An acceptor in a spherical valence band in an exchange field

The Luttinger parameters are γ₁ = 1 and γ₂ = γ₃ = 0.1. With spin-3/2 matrices J, in effective atomic units, H = 0.625p² − 0.1(p·J)² − J_z − 1/r. Enclose E, the lowest level with F_z = L_z + J_z = 1/2 and odd parity, in the 3D continuum.

Bounds are rounded outwards (lower ones down, upper ones up). Gaps and percentages come from the printed numbers.

The bands' inverse masses are 0.8 and 1.2. At p = 0 the states J_z = 3/2, 1/2, −1/2, −3/2 have energies −1.5, −0.5, 0.5 and 1.5, so the lowest edge is E₀ = −1.5. The kinetic energy is ½p·Gp for a 12×12 matrix G, whose symmetric choice has eigenvalues 0.6 (×4), 1.1 (×6) and 1.5 (×2). The momenta commute, so 0.2iε_abc J_c can be added to G_ab for free, which makes them 0.8 (×10) and 2 (×2).

The kinetic energy is at least 0.4p², and the sector's lowest Coulomb level has n = 2, so E ≥ −1/(2·0.8·2²) − 1.5 ≥ −1.6563. From above, the trial function r e^(−λr) with nℓ, m, spin = 2p, −1, 3/2 has ⟨H⟩ = 0.52λ² − 0.5λ − 1.5, and λ = 0.48 gives E ≤ −1.6201.

To prove E ≥ ε, show that H − ε has no negative eigenvalue. For a share t of the kinetic energy, write H − ε = [t(p² + λ²)/2 − 1/r] + W. The bracket is diagonal in the Sturmians, which are Coulomb functions with the common exponent λ and ⟨1/r⟩ = 1. Its entries are tλn − 1, with n = radial nodes + ℓ + 1, so only the first few are negative. W is a sum of squares ‖Xψ‖². Projecting each Xψ on a few Sturmians can only lower it, and leaves a finite matrix (Bazley–Fox).

Now every square is projected on n ≤ N + 1 and ℓ ≤ max ℓ + 1. The upper bound is Rayleigh–Ritz's on n ≤ N, with its own λ, and both are checked in interval arithmetic.
N | max ℓ | functions | λ | t | lower | upper | gap/binding | seconds, given λ
2 | 1 | 3 | 0.55 | 0.79 | −1.6229 | −1.6202 | 0.022 | 0.07
3 | 2 | 6 | 0.55 | 0.79 | −1.62184 | −1.62065 | 0.0098 | 0.1
4 | 3 | 13 | 0.55 | 0.79 | −1.62159 | −1.62135 | 0.0020 | 0.1
6 | 5 | 31 | 0.55 | 0.798 | −1.621482 | −1.621442 | 3.3e-4 | 0.1
8 | 6 | 53 | 0.55 | 0.798 | −1.6214668 | −1.62146014 | 5.5e-5 | 0.1
11 | 7 | 102 | 0.55 | 0.798 | −1.6214624 | −1.62146082 | 1.3e-5 | 0.2
15 | 8 | 162 | 0.55 | 0.798 | −1.62146129 | −1.621460944 | 2.8e-6 | 0.2
21 | 9 | 300 | 0.55 | 0.798 | −1.621461024 | −1.621460951 | 6.0e-7 | 0.5
The binding energy obeys 0.121460951 ≤ E₀ − E ≤ 0.121461024, and relative gaps use its lower end. The earlier lower bound falls short of the best upper one by 29% (heaviest mass).

At N = 11 and ε = −1.6214624, W = ½p·(G − 0.798)p + diag(0.0007649, 1.0007649, 2.0007649, 3.0007649).

Keeping only the lowest angular momenta, at N = 11 and the same λ, with t searched afresh:
max ℓ | its weight in ψ at N = 21 (uncertified) | lower | upper
1 | 0.99592 | −1.62204 | −1.62072
3 | 0.00406 | −1.6214654 | −1.6214574
5 | 1.2e-5 | −1.6214624 | −1.62146082

The best Ritz function's moments (uncertified), with the first trial's in brackets, are ⟨1/r⟩ ≈ 0.244 (0.240), ⟨r⟩ ≈ 5.13 (5.21), ⟨p²⟩ ≈ 0.240 (0.230), ⟨J_z⟩ ≈ 1.50 (1.50) and ⟨J_z²⟩ ≈ 2.25 (2.25).

Other levels, bounded the same way:
sector | level | lower | upper | level − E ≥ | ≤
F_z = 3/2, even | 1 | −2.01121 | −2.01118 | −0.38975 | −0.38971
F_z = 1/2, even | 1 | −1.55787 | −1.55786 | 0.06359 | 0.06361
F_z = 3/2, odd | 1 | −1.63783 | −1.63782 | −0.01637 | −0.01635

Varying the coefficient of −J_z:
coefficient of −J_z | E₀ | binding at least | at most
0 | 0 | 0.15119 | 0.15121
0.5 | −0.75 | 0.12206 | 0.12208
1 | −1.5 | 0.12146 | 0.12147
2 | −3 | 0.12112 | 0.12114
4 | −6 | 0.12095 | 0.12096